Delsarte–Yudin bounds for 46 axes on ℝP² with the Gaussian core exp(−20r²)

N = 46 undirected axes in ℝ³ act as classical particles. Two at an angle θ have the distance r = sin θ. The energy E sums exp(−20r²) over all 1035 pairs, and E₀ is its minimum.

Bounds are rounded outwards (lower ones down, upper ones up). Gaps come from the printed bounds, and shares of the gap are rounded so that they add up.

With t = cos²θ, a pair has f(t) = exp(20t − 20). The zonal polynomials of ℝP² are P₁ = (3t − 1)/2, P₂ = (35t² − 30t + 3)/8, P₃ = (231t³ − 315t² + 105t − 5)/16, P₄ = (6435t⁴ − 12012t³ + 6930t² − 1260t + 35)/128, P₅ = (46189t⁵ − 109395t⁴ + 90090t³ − 30030t² + 3465t − 63)/256, … By the addition theorem, each structure factor S_k = 1 + (1/23) Σ_pairs P_k(t) is a sum of squares. For h = Σ c_k P_k,
E = 1058 c₀ − 23 h(1) + Σ_pairs (f − h) + 23 Σ_(k≥1) c_k S_k,
so E₀ ≥ 1058 c₀ − 23 h(1) if h ≤ f and c₁, c₂, … ≥ 0.

Where should h touch f? The uniform moments are ⟨t^j⟩ = 1/3, 1/5, 1/7, 1/9, 1/11, 1/13, 1/15, 1/17, 1/19, … If S₁ to S_m vanished, a particle's 45 partners would have Σ t^j = 46⟨t^j⟩ − 1 = 43/3, 41/5, 39/7, 37/9, 35/11, 33/13, 31/15, 29/17, 27/19, … up to j = m. Rule m, the Gauss or Radau quadrature for these sums, puts w partners at each root t of a polynomial. As f's derivatives are nonnegative, its Hermite interpolant there is an h ≤ f. Each has c_k ≥ 0, and proves E₀ ≥ 23 Σ w f. The last column is the rule's own 1 + Σ w P_(m+1)(t), which no real configuration can make negative. All entries are calculated from the unrounded t and w.
m | polynomial | t (w) | f(t) | lower bound | S_(m+1)
1 | 135t − 43 | 0.319 (45) | 1.204×10⁻⁶ | 0.001 | −16
2 | t(215t − 123) | 0 (19.95), 0.572 (25.05) | 2.061×10⁻⁹, 0.0001920 | 0.11 | −13
3 | 350t² − 285t + 27 | 0.109 (29.2), 0.705 (15.8) | 1.840×10⁻⁸, 0.002731 | 0.99 | −10
4 | t(567t² − 595t + 120) | 0 (12.68), 0.272 (21.37), 0.777 (10.96) | 2.061×10⁻⁹, 4.786×10⁻⁷, 0.01156 | 2.91 | −8.4
5 | 7161t³ − 9135t² + 2835t − 125 | 0.053 (20.7), 0.405 (16.06), 0.818 (8.23) | 5.909×10⁻⁹, 6.858×10⁻⁶, 0.02600 | 4.92 | −6.5
6 | t(10725t³ − 15939t² + 6615t − 665) | 0 (9.11), 0.148 (16.7), 0.499 (12.48), 0.839 (6.71) | 2.061×10⁻⁹, 3.988×10⁻⁸, 4.426×10⁻⁵, 0.04019 | 6.217 | −4.2
7 | 57915t⁴ − 96096t³ + 48510t² − 7560t + 175 | 0.028 (15.21), 0.232 (13.48), 0.551 (10.28), 0.848 (6.03) | 3.598×10⁻⁹, 2.136×10⁻⁷, 0.0001259, 0.04817 | 6.713 | −0.55
8 | t(60775t⁴ − 102960t³ + 54054t² − 9240t + 315) | 0 (3.8), 0.045 (12.45), 0.245 (12.73), 0.556 (10.03), 0.849 (5.99) | 2.061×10⁻⁹, 5.060×10⁻⁹, 2.753×10⁻⁷, 0.0001380, 0.04870 | 6.738 | 8.4
At m = 9, the rule has a root outside (0, 1). Rule 8 has S₁₀ = 0.74, S₁₁ = −3.8, S₁₂ = 3.0, S₁₃ = −1.6, S₁₄ = 2.4.

For an explicit h of degree 4, round the nodes to 0, 0.3, 0.3, 0.8, 0.8 (doubled where h is tangent). Calculated unrounded and shown to 5 decimals (or to one digit where that would give 0), f's divided differences are
order 0: 2×10⁻⁹, 8×10⁻⁷, 8×10⁻⁷, 0.01832, 0.01832
order 1: 3×10⁻⁶, 0.00002, 0.03663, 0.36631
order 2: 0.00005, 0.07323, 0.65937
order 3: 0.09147, 1.17228
order 4: 1.35101
h = 2×10⁻⁹ + (3×10⁻⁶)t + 0.00005t(t − 0.3) + 0.09147t(t − 0.3)² + 1.35101t(t − 0.3)²(t − 0.8)
= 2×10⁻⁹ − 0.08905t + 0.71524t² − 1.79994t³ + 1.35101t⁴
= 0.00634 + 0.03809 P₁ + 0.05595 P₂ + 0.05 P₃ + 0.02687 P₄.
Here f − h = t(t − 0.3)²(t − 0.8)² f⁽⁵⁾(ξ)/120 ≥ 0, h(1) = 0.1773 and E₀ ≥ 2.6.

Rule 8 violates S₁₁ ≥ 0. Linear programs go further, with h ≤ f proved in interval arithmetic.
degree | k > 8 held at S_k ≈ 0 | nearest shells t (w) with w ≥ 0.01, uncertified | lower bound | next S_k ≤ −0.002 (k ≤ 26) | seconds
11 | 10, 11 | 0.277 (9.35), 0.561 (9.67), 0.849 (5.94) | 6.759 | S₁₂ = −3.1 | 0.05
12 | 10, 11, 12 | 0.38 (3.97), 0.572 (8.7), 0.85 (5.88) | 6.786 | S₁₃ = −2.5 | 0.05
13 | 10, 11, 12, 13 | 0.464 (4.45), 0.59 (6.77), 0.851 (5.82) | 6.806 | S₁₄ = −1.4 | 0.06
14 | 10, 11, 12, 13, 14 | 0.496 (5.52), 0.603 (5.26), 0.851 (5.8) | 6.813 | S₁₇ = −1.8 | 0.07
26 | 10, 11, 12, 13, 14, 17, 20, 21, 22 | 0.501 (5.67), 0.605 (5.01), 0.851 (5.79) | 6.814 | – | 0.1

The best of 1000 numerical descents has, numerically, the point group Ih, 3 kinds of site (30 + 10 + 6) and the Delaunay coordinations 5 (×6), 6 (×40), with t from 0.004 to 0.870. Its verified energy gives 6.814 ≤ E₀ ≤ 6.963. Relative to the upper bound, the gap is 100% at degree 1, 98% at 2, 86% at 3, 58% at 4, 29% at 5, 11% at 6, 3.6% at 7, 3.2% at 8, 2.9% at 11, 2.5% at 12, 2.3% at 13, 2.2% at 14 and 2.1% at 26.

Of the remaining gap of 0.149, Σ (f − h) supplies 50.0% (all shares are uncertified, and from unrounded values). Here the trial's pairs are assigned to the relaxed optimum's nearest shell in t, for the first 7 of 9:
r | partners, relaxed | partners, trial | share of gap
0.386 | 5.79 | 5.87 | 48.6%
0.628 | 5.01 | 5.87 | 0.8%
0.707 | 5.67 | 5.22 | 0.6%
0.849 | 4.10 | 3.91 | under 0.1%
0.873 | 5.65 | 7.17 | under 0.1%
0.922 | 4.35 | 3.91 | under 0.1%
0.977 | 5.62 | 1.3 | under 0.1%
The S_k supply 50.0%, with 2.2% from those that the next table leaves out. Forbidding P_k at degree 26 adds the last column to the relative gap. A 0 means zero within the solvers' tolerance.
k | c_k | relaxed S_k | trial S_k | share of gap | loss
1 | 0.0800 | 0 | 0 | 0% | 98%
2 | 0.115 | 0 | 0 | 0% | 98%
3 | 0.115 | 0 | 0.0088 | 15.8% | 92%
6 | 0.0252 | 0 | 0.060 | 23.4% | 23%
7 | 0.00685 | 0 | 0 | 0% | 7.5%
8 | 0 | 0.81 | 1.0 | 0% | 0
9 | 0 | 6.8 | 6.2 | 0% | 0
10 | 0.00186 | 0 | 0.027 | 0.8% | 0.71%
11 | 0.00273 | 0 | 0.18 | 7.8% | 0.59%

No slack term can exceed the gap, so a ground state has every r ≥ 0.2 (by interval bounds on the last f − h; the trial's least is 0.361) and S₁ ≤ 0.149/(23c₁) ≤ 0.081.